An off-centre donor in a parabolic wire

The confinement has ω_x = 0.1 and ω_y = 0.1. In effective atomic units and without spin, H = ½p² + 0.005(x − 0.5)² + 0.005y² − 1/r. Enclose E, the lowest level with odd parity under y → −y and odd parity under z → −z, in the 3D continuum.

Bounds, including intermediate ones, are rounded outwards (lower ones down, upper ones up). Gaps and percentages come from the printed numbers.

Expanded, H = H₀ − 1/r with H₀ = ½p² + 0.005ρ² − 0.005x + 0.00125, where ρ² = x² + y². Its normal modes have Ω = 0.1 along x; Ω = 0.1 along y, with one quantum of 0.1 for the odd parity, and motion along z is free. So its spectrum in the sector starts at E₀ = 0.2.

Dropping the harmonic terms leaves the Coulomb level n = 3, so E ≥ −1/18. Giving 0.295p² to the attraction puts its level n = 3 at −(1/18)/0.59. Then H₀ − 0.295p² starts at 0.2·√0.41 ≥ 0.1280. Together, E ≥ 0.0338. From above, the trial function r² e^(−λr) with nℓ, abs(m) = 3d, 1 has ⟨H⟩ = 0.5λ² − (1/3)λ + 0.00125 + 0.04/λ², and λ = 0.64 gives E ≤ 0.0904.

To prove E ≥ ε, show that H − ε has no negative eigenvalue. For a share t of the kinetic energy, write H − ε = [t(p² + λ²)/2 − 1/r] + W. The bracket is diagonal in the Sturmians, which are Coulomb functions with the common exponent λ and ⟨1/r⟩ = 1. Its entries are tλn − 1, with n = radial nodes + ℓ + 1, so only the first few are negative. If W ≥ 0, then W ≥ WP(PWP)⁻¹PW for any projector P (Aronszajn), and with P on a few Sturmians that leaves a finite matrix. For one function φ, with w = ⟨s, Wφ⟩ on each Sturmian s, the determinant changes sign, so that one negative eigenvalue is lifted, if ⟨φ, Wφ⟩ + Σw²/(tλn − 1) < 0. Sturmians left out of a table have w = 0.

Take t = 0.404, λ = 0.7 and ε = 0.055. Then H₀ − 0.202p² starts at 0.2·√0.596 ≥ 0.15440. That is at least ε + tλ²/2 = 0.15398, so W ≥ 0. For the single Sturmian φ with nℓ, abs(m) = 3d, 1,
  Wφ = [1.2516/r − 0.29875 + 0.005ρ² − 0.005x]φ.
The table has each operator's element between s and φ at λ = 1. By scaling, w is their sum with the weights −0.29875/0.7 ≈ −0.42679, 0.005/0.7³ ≈ 0.014577 and −0.005/0.7² ≈ −0.010204, plus 1.2516 for s = φ.
s (nℓ, abs(m)) | overlap | ρ² | x | w | tλn − 1 | w²/(tλn − 1)
3d, 1 | 3 | 24 | 0 | 0.3211 | −0.1516 | −0.6801
4d, 1 | −√6/2 | −12√6 | 0 | 0.09423 | 0.1312 | 0.06768
4f, 2 | 0 | 0 | −2√6 | 0.04999 | 0.1312 | 0.01905
5d, 1 | 0 | 24√21/7 | 0 | 0.2290 | 0.414 | 0.1267
5f, 2 | 0 | 0 | √3 | −0.01767 | 0.414 | 7.5e-4
5g, 1 | 0 | −30√14/7 | 0 | −0.2338 | 0.414 | 0.1320
6d, 1 | 0 | −6√14/7 | 0 | −0.04675 | 0.6968 | 0.0031
6g, 1 | 0 | 6√35/7 | 0 | 0.07392 | 0.6968 | 0.007842
The last column and ⟨φ, Wφ⟩ = 0.3211 add up to −0.0019 < 0. That lifts the bracket's only negative entry, so E ≥ 0.055.

Now P takes all Sturmians with n ≤ N. The upper bound is Rayleigh–Ritz's in the same shells, with its own λ, and both are checked in interval arithmetic.
N | functions | λ | t | lower | upper | gap/binding | seconds, given λ
3 | 1 | 0.7 | 0.404 | 0.055 | 0.091 | 0.27 | 0.02
4 | 3 | 0.9 | 0.28 | 0.056 | 0.084 | 0.21 | 0.01
5 | 7 | 0.8 | 0.317 | 0.0635 | 0.0737 | 0.078 | 0.02
7 | 22 | 0.8 | 0.307 | 0.06793 | 0.06924 | 0.010 | 0.02
9 | 50 | 0.8 | 0.3 | 0.06849 | 0.068720 | 0.0018 | 0.02
12 | 125 | 0.8 | 0.3 | 0.068629 | 0.0686524 | 1.8e-4 | 0.05
16 | 308 | 1 | 0.216 | 0.06864259 | 0.06864351 | 7.0e-6 | 0.6
19 | 525 | 1 | 0.21 | 0.068643173 | 0.068643226 | 4.0e-7 | 0.8
The binding energy obeys 0.131356774 ≤ E₀ − E ≤ 0.131356827, and relative gaps use its lower end. The earlier lower bounds fall short of the best upper one by 95% (free atom), 27% (shared kinetic energy) and 10% (one-function projection). For a host like InAs (mass 0.023, permittivity 15) the energy unit is 2.78 meV, so this level lies about 0.365 meV below E₀.

Perturbation theory from −1/18 adds 0.36125 at first order, and −3.103 (ℓ = 2), −0.01721 (ℓ = 3) and −729/875 (ℓ = 4) at second order. Its total, −3.65, is below the best lower bound by 2830% of the binding energy.

Keeping only the lowest angular momenta, at N = 12 and the same λ, with t searched afresh:
max ℓ | its weight in ψ at N = 19 (uncertified) | lower | upper
2 | 0.9025 | 0.058 | 0.083
3 | 0.0058 | 0.0600 | 0.082
4 | 0.0816 | 0.0671 | 0.0707
5 | 7.9e-4 | 0.0673 | 0.0706
6 | 0.0082 | 0.06839 | 0.06898

The best Ritz function's moments (uncertified), with the first trial's in brackets, are ⟨1/r⟩ ≈ 0.186 (0.213), ⟨x²⟩ ≈ 4.16 (4.88), ⟨y²⟩ ≈ 12.1 (14.6), ⟨z²⟩ ≈ 25.1 (14.6) and ⟨x⟩ ≈ 0.329 (0).

Varying the offset, which leaves E₀ the same:
offset | binding at least | at most
0.05 | 0.13178 | 0.13179
0.3 | 0.13163 | 0.13164
0.5 | 0.13135 | 0.13136
0.65 | 0.13106 | 0.13107

The sector's lowest level of H + gx is concave in g, and its slope is the mean ⟨x⟩. So the chords between lower bounds at ±g and E ≤ 0.068643226 enclose that mean.
g | lower at g | lower at −g | mean ≥ | ≤
0.002 | 0.069169366 | 0.067852315 | 0.26 | 0.40
0.0001 | 0.068675755 | 0.068609929 | 0.3252 | 0.3330
0.00002 | 0.068649742 | 0.068636577 | 0.3258 | 0.3325